Where Temple's bound loses for ¹A₁, ³B₂ and ¹B₂ in Be₂H⁷⁺ (isosceles triangle with apex angle 90°, R = 0.8 bohr)

Two electrons move in the continuum around fixed nuclei: Be(1) and Be(2) are each a distance R from H, at an angle of 90°, where R = 0.8. In atomic units Ĥ = h₁ + h₂ + 1/r₁₂, with h = −∇²/2 − 4/r_Be(1) − 1/r_H − 4/r_Be(2). Energies omit the nuclear repulsion, 2·4/0.8 + 16/1.1314 ≈ 24.142. The point group is C2v, with Be(1) at (0, 0.57, −0.06), H at (0, 0, 0.50) and Be(2) at (0, −0.57, −0.06). In each of the sectors ¹A₁ (totally symmetric), ³B₂ (transforming like y) and ¹B₂, the levels are E₀ ≤ E₁ ≤ …, with each multiplet counted once. How is a trial function's residual spread over kinetic energy, and what does weighting it gain?

Bounds are rounded outwards (lower ones and ρ down, upper ones up), and gaps and percentages come from the printed numbers. Gaps, w and w·m are rounded up, and shares of ‖r‖² down.

Certified lower bounds on the levels of h include −13.455 (1a₁), −12.217 (1b₂), −7.033 (2a₁) and −4.674 (2b₂). Their sums bound the levels of Ĥ, as the repulsion is positive. Bazley's projection, 1/r₁₂ ≥ (Q r₁₂ Q)⁻¹ with Q spanned by the pairs of 36 orbitals, restores part of it:

sector | some low configurations without repulsion | Bazley's E₀ ≥ | Bazley's E₁ ≥
¹A₁ | (1a₁)² −26.910, (1b₂)² −24.434, 1a₁ 2a₁ −20.488 | −25.480 | −22.749
³B₂ | 1a₁ 1b₂ −25.672, 1b₂ 2a₁ −19.250, 1a₁ 2b₂ −18.129 | −24.738 | −18.245
¹B₂ | 1a₁ 1b₂ −25.672, 1b₂ 2a₁ −19.250, 1a₁ 2b₂ −18.129 | −23.538 | −18.180

For a normalized ψ of K symmetrized correlated Gaussians, λ = ⟨Ĥ⟩ is an upper bound and r = (Ĥ − λ)ψ is the residual. If λ < ρ ≤ E₁, then (Ĥ − E₀)(Ĥ − ρ) ≥ 0, which gives Temple's E₀ ≥ λ − ‖r‖²/(ρ − λ). Even with half its kinetic energy, h is certified to stay above −23. So with T the electrons' kinetic energy and any s > 0, Ĥ + c ≥ (T + s)/2 for c = 46 + s/2. Dividing the product by Ĥ + c discounts the residual's short wavelengths, and gives the weighted bound E₀ ≥ λ − μ(ρ + c)/(ρ − λ) for a certified μ ≥ 2⟨r|(T + s)⁻¹|r⟩. Both norms are rounded up far enough to cover the rounding of λ.

Both norms come from m(t) = ⟨r|exp(−tT)|r⟩, in which kinetic energies above about 1/t are damped: ‖r‖² = m(0), and μ must be at least 2∫exp(−st)m(t)dt over t > 0. That integrand is convex, so trapezoids overestimate it, and any μ ≥ Σ w·m will do. The weight w is exp(−st) times the lengths of the intervals beside t, with 2/s for the unbounded one. Each sector's first table has m for several bases, and that sum for the largest, all rounded up. Its second compares some smaller bases' gaps with their error, estimated by the height δ of their λ above the best one.

¹A₁ has ρ = −22.749, s = 10 and c = 51:

t | m, K = 16 | m, K = 64 | m, K = 256 | w | w·m
0 | 31.4 | 5.04 | 0.992 | 2.00×10⁻⁷ | 1.99×10⁻⁷
2×10⁻⁷ | not computed | not computed | 0.0630 | 1.00×10⁻⁶ | 6.30×10⁻⁸
1×10⁻⁶ | not computed | not computed | 0.0150 | 4.80×10⁻⁶ | 7.20×10⁻⁸
5×10⁻⁶ | not computed | 0.562 | 0.00466 | 1.90×10⁻⁵ | 8.86×10⁻⁸
2×10⁻⁵ | not computed | 0.198 | 0.00176 | 9.50×10⁻⁵ | 1.68×10⁻⁷
0.0001 | 5.53 | 0.0668 | 0.000695 | 0.000480 | 3.34×10⁻⁷
0.0005 | 1.67 | 0.0201 | 0.000248 | 0.00190 | 4.72×10⁻⁷
0.002 | 0.592 | 0.00675 | 8.74×10⁻⁵ | 0.00932 | 8.15×10⁻⁷
0.01 | 0.150 | 0.00164 | 1.85×10⁻⁵ | 0.0435 | 8.05×10⁻⁷
0.05 | 0.0217 | 0.000207 | 1.94×10⁻⁶ | 0.116 | 2.26×10⁻⁷
0.2 | 0.00263 | 1.39×10⁻⁵ | 1.84×10⁻⁷ | 0.0474 | 8.73×10⁻⁹

The sum is at most 3.26×10⁻⁶. With μ = 3.26×10⁻⁶ and λ = −25.4127626 the gap is 3.26×10⁻⁶·28.251/2.6637626 ≤ 0.0000346, against Temple's 0.992/2.6637626 ≤ 0.373. So E₀ ∈ [−25.4127972, −25.4127626].

K | λ | δ | ‖r‖² | μ | Temple gap/δ | weighted gap/δ
4 | −25.218 | 0.195 | 87.4 | 0.386 | 182 | 23
8 | −25.365 | 0.0478 | 61.3 | 0.105 | 490 | 24
16 | −25.402 | 0.0108 | 31.4 | 0.0237 | 1096 | 23
32 | −25.4116 | 0.00116 | 14.4 | 0.00298 | 4662 | 27
64 | −25.41265 | 0.000113 | 5.04 | 0.000284 | 16745 | 27

³B₂ has ρ = −18.245, s = 10 and c = 51:

t | m, K = 8 | m, K = 32 | m, K = 128 | w | w·m
0 | 42.6 | 8.58 | 1.50 | 2.00×10⁻⁷ | 3.00×10⁻⁷
2×10⁻⁷ | not computed | not computed | 0.207 | 1.00×10⁻⁶ | 2.07×10⁻⁷
1×10⁻⁶ | not computed | not computed | 0.0689 | 4.80×10⁻⁶ | 3.31×10⁻⁷
5×10⁻⁶ | not computed | 1.41 | 0.0226 | 1.90×10⁻⁵ | 4.30×10⁻⁷
2×10⁻⁵ | not computed | 0.537 | 0.00737 | 9.50×10⁻⁵ | 7.01×10⁻⁷
0.0001 | 8.19 | 0.208 | 0.00217 | 0.000480 | 1.05×10⁻⁶
0.0005 | 1.77 | 0.0755 | 0.000661 | 0.00190 | 1.26×10⁻⁶
0.002 | 0.654 | 0.0219 | 0.000217 | 0.00932 | 2.03×10⁻⁶
0.01 | 0.239 | 0.00511 | 4.81×10⁻⁵ | 0.0435 | 2.10×10⁻⁶
0.05 | 0.0453 | 0.000710 | 4.49×10⁻⁶ | 0.116 | 5.21×10⁻⁷
0.2 | 0.00370 | 7.42×10⁻⁵ | 3.30×10⁻⁷ | 0.0474 | 1.57×10⁻⁸

The sum is at most 8.95×10⁻⁶. With μ = 8.95×10⁻⁶ and λ = −24.7156788 the gap is 8.95×10⁻⁶·32.755/6.4706788 ≤ 0.0000454, against Temple's 1.50/6.4706788 ≤ 0.232. So E₀ ∈ [−24.7157242, −24.7156788].

K | λ | δ | ‖r‖² | μ | Temple gap/δ | weighted gap/δ
2 | −24.365 | 0.351 | 139 | 0.748 | 65 | 11
4 | −24.618 | 0.0977 | 91.2 | 0.196 | 146 | 10
8 | −24.698 | 0.0177 | 42.6 | 0.0336 | 373 | 9.6
16 | −24.7128 | 0.00288 | 22.6 | 0.00683 | 1213 | 12
32 | −24.71532 | 0.000359 | 8.58 | 0.000877 | 3694 | 12

¹B₂ has ρ = −18.18, s = 10 and c = 51:

t | m, K = 16 | m, K = 64 | m, K = 256 | w | w·m
0 | 24.2 | 4.19 | 1.02 | 2.00×10⁻⁷ | 2.04×10⁻⁷
2×10⁻⁷ | not computed | not computed | 0.0564 | 1.00×10⁻⁶ | 5.64×10⁻⁸
1×10⁻⁶ | not computed | not computed | 0.0118 | 4.80×10⁻⁶ | 5.67×10⁻⁸
5×10⁻⁶ | not computed | 0.430 | 0.00415 | 1.90×10⁻⁵ | 7.89×10⁻⁸
2×10⁻⁵ | 8.07 | 0.190 | 0.00186 | 9.50×10⁻⁵ | 1.77×10⁻⁷
0.0001 | 2.48 | 0.0481 | 0.000803 | 0.000480 | 3.86×10⁻⁷
0.0005 | 0.940 | 0.0138 | 0.000314 | 0.00190 | 5.97×10⁻⁷
0.002 | 0.402 | 0.00504 | 0.000110 | 0.00932 | 1.03×10⁻⁶
0.01 | 0.0951 | 0.00120 | 2.39×10⁻⁵ | 0.0435 | 1.04×10⁻⁶
0.05 | 0.0145 | 0.000155 | 2.78×10⁻⁶ | 0.116 | 3.23×10⁻⁷
0.2 | 0.00165 | 1.54×10⁻⁵ | 2.50×10⁻⁷ | 0.0474 | 1.19×10⁻⁸

The sum is at most 3.97×10⁻⁶. With μ = 3.97×10⁻⁶ and λ = −23.2889587 the gap is 3.97×10⁻⁶·32.82/5.1089587 ≤ 0.0000256, against Temple's 1.02/5.1089587 ≤ 0.200. So E₀ ∈ [−23.2889843, −23.2889587].

K | λ | δ | ‖r‖² | μ | Temple gap/δ | weighted gap/δ
1 | −21.905 | 1.38 | 141 | 2.49 | 27 | 16
2 | −22.936 | 0.353 | 121 | 0.698 | 72 | 14
4 | −23.176 | 0.113 | 80.8 | 0.219 | 143 | 13
8 | −23.253 | 0.0360 | 39.2 | 0.0600 | 215 | 11
16 | −23.2822 | 0.00676 | 24.2 | 0.0139 | 702 | 13

At most 2.72 m(t) of ‖r‖² can lie at kinetic energies T < 1/t, so the rest lies higher. That share is shown for the largest basis, using a lower bound on its ‖r‖². The table also gives the factors by which the error and the two norms fall as K grows, and the enclosure's width relative to the ionization energy (the ion's ground energy, from a separate trial function, less this level's upper bound: −13.449 + 25.412 = 11.963 for ¹A₁, −13.449 + 24.715 = 11.266 for ³B₂, −13.449 + 23.288 = 9.839 for ¹B₂).

sector | share of ‖r‖² | K | δ falls by | μ by | ‖r‖² by | width | seconds for the largest basis
¹A₁ | 1 − 2.72·0.0630/0.990 ≥ 82% at T > 5000000 | 16 → 64 | 96 | 83 | 6.2 | 0.00029% | 48
³B₂ | 1 − 2.72·0.0689/1.49 ≥ 87% at T > 1000000 | 8 → 32 | 49 | 38 | 5.0 | 0.00040% | 13
¹B₂ | 1 − 2.72·0.0564/1.01 ≥ 84% at T > 5000000 | 4 → 16 | 17 | 16 | 3.3 | 0.00026% | 47